Closed-form bounds for a C₂₁H₁₅ radical with four hexagons in the Hubbard model

The molecule is C₂₁H₁₅, with the SMILES [CH2]c1ccc2ccc3ccc4ccc(C=C)cc4c3c2c1. Its 21 carbons, numbered in that order, have one π orbital each, and the 24 bonds are 1–2–…–16, 17–18–19–20–21, 2–21, 5–20, 8–19, 11–18 and 14–17. The Hamiltonian is H = −t Σ hᵢⱼ + U Σ nᵢ↑nᵢ↓, where hᵢⱼ = Σσ (c†ᵢσ cⱼσ + h.c.) hops along a bond. Here t = 1 and U = 1, so energies are in units of t.

We bracket E₀, the lowest energy of this finite lattice model with 21 π electrons, from the bond graph and its spectrum. Working figures are rounded, while bounds come from interval arithmetic.

Bounds are rounded outwards (lower ones down, upper ones up), and working figures to the nearest. Gaps and percentages come from the printed bounds.

The graph is bipartite, with the 11 atoms 1, 3, 5, 7, 9, 11, 13, 15, 17, 19 and 21 on one sublattice and 10 on the other, so by Lieb's theorem the ground state has spin 1/2. Its adjacency matrix A has one zero eigenvalue, and the others are ±x, where y = x² solves y¹⁰ − 24y⁹ + 241y⁸ − … + 124 = 0. So x = 2.5226, 2.2046, 1.9077, 1.6352, 1.4142, 1.3619, 1, 0.9319, 0.6807 and 0.5253. Dropping the repulsion gives E₀ ≥ −2Σx ≥ −28.369.

Langer and Mattis's bound splits H − 5.25 by spin, into two copies of Tσ + 0.25Σsᵢ(nᵢσ − ½), where Tσ is one spin's hopping and sᵢ = 2nᵢ,−σ − 1 = ±1 is conserved. With s the diagonal matrix of those signs, each is at least −½tr√(A² + 0.0625 − 0.25(As + sA)). Changing sign on one sublattice reverses only the last term, so by concavity it can be dropped:
E₀ ≥ 5.25 − tr√(A² + 0.0625) ≈ 5.25 − 2(2.5350 + 2.2187 + 1.9240 + 1.6542 + 1.4361 + 1.3847 + 1.0308 + 0.9649 + 0.7252 + 0.5818) − 0.25 = −23.9108, and the certified bound is E₀ ≥ −23.911.

Counting closed walks avoids the eigenvalues. From tr A² = 48, Jensen's inequality gives E₀ ≥ 5.25 − 21√(16/7 + 0.0625) ≥ −26.931. The graph has 24 bonds, 35 two-bond paths, 50 three-bond paths, eight three-armed stars and four 6-cycles, so tr A⁴ = 2×24 + 4×35 = 188 and tr A⁶ = 2×24 + 12×35 + 6×50 + 12×8 + 12×4 = 912. The Gauss rule with these moments of y = x² has nodes at the roots of 411y² − 2532y + 2108, 0.9924 and 5.1682, with weights 14.4959 and 6.5041. It can only overestimate √(y + 0.0625), whose fourth derivative is negative, so E₀ ≥ −24.514, which recovers 80% of the 3.020 that Jensen lost.

For upper bounds, let the two spins fill the negative levels of −A with opposite staggered potentials ±Δ. At Δ = 0.05, with ω = √(x² + Δ²), each eigenvalue ±x contributes −x²/ω to the hopping energy and Δ/ω to the total staggered moment.

x | eigenvalues | ω | x²/ω | Δ/ω
2.5226 | 2 | 2.5231 | 2.5221 | 0.0198
2.2046 | 2 | 2.2052 | 2.2040 | 0.0227
1.9077 | 2 | 1.9084 | 1.9070 | 0.0262
1.6352 | 2 | 1.6360 | 1.6344 | 0.0306
1.4142 | 2 | 1.4151 | 1.4133 | 0.0353
1.3619 | 2 | 1.3628 | 1.3610 | 0.0367
1.0000 | 2 | 1.0012 | 0.9988 | 0.0499
0.9319 | 2 | 0.9332 | 0.9306 | 0.0536
0.6807 | 2 | 0.6825 | 0.6789 | 0.0733
0.5253 | 2 | 0.5277 | 0.5229 | 0.0948
0.0000 | 1 | 0.0500 | 0.0000 | 1.0000

The hopping energy is −28.3460, and the moment per atom is m = 0.08980. Each atom's double occupancy is (1 − mᵢ²)/4, and uneven moments only lower the total, so this spin-density wave's repulsion is at most 5.25(1 − m²) ≈ 5.2077, and E₀ ≤ −23.138. A self-consistent unrestricted determinant reaches −23.219, with |n↑ − n↓| = 0.64 (1), 0.23 (21), 0.10 (3), 0.08 (5), 0.07 (7), 0.06 (2), 0.04 (4, 19), 0.03 (20), 0.02 (6), 0.01 (8, 9, 10, 11, 13, 17, 18), 0.004 (12, 14, 16) and 0.001 (15) on the atoms in brackets.

A product of singlets puts the six-electron ground state on the hexagons {2, 3, 4, 5, 20, 21} and {8, 9, 10, 11, 18, 19} (at most −6.6011 each) and the two-electron one on 6–7, 12–13, 14–17 and 15–16 (0.5 − √4.25 = −1.5616 each), and leaves one electron on atom 1. The other eight bonds average to zero, so E₀ ≤ −19.448.

With the unrestricted determinant, −23.911 ≤ E₀ ≤ −23.219, a gap of 3.0% of that state's binding energy from separate atoms. The ground state is also a trial state at any other U′, with energy E₀ + (U′ − 1)D, where D = Σ⟨nᵢ↑nᵢ↓⟩. Langer and Mattis's bound is −28.369 at U′ = 0 and −18.971 at U′ = 2.5, so (−18.971 + 23.219)/1.5 ≤ D ≤ (−23.219 + 28.369)/1. The mean double occupancy D/21 therefore lies between 0.134 and 0.246.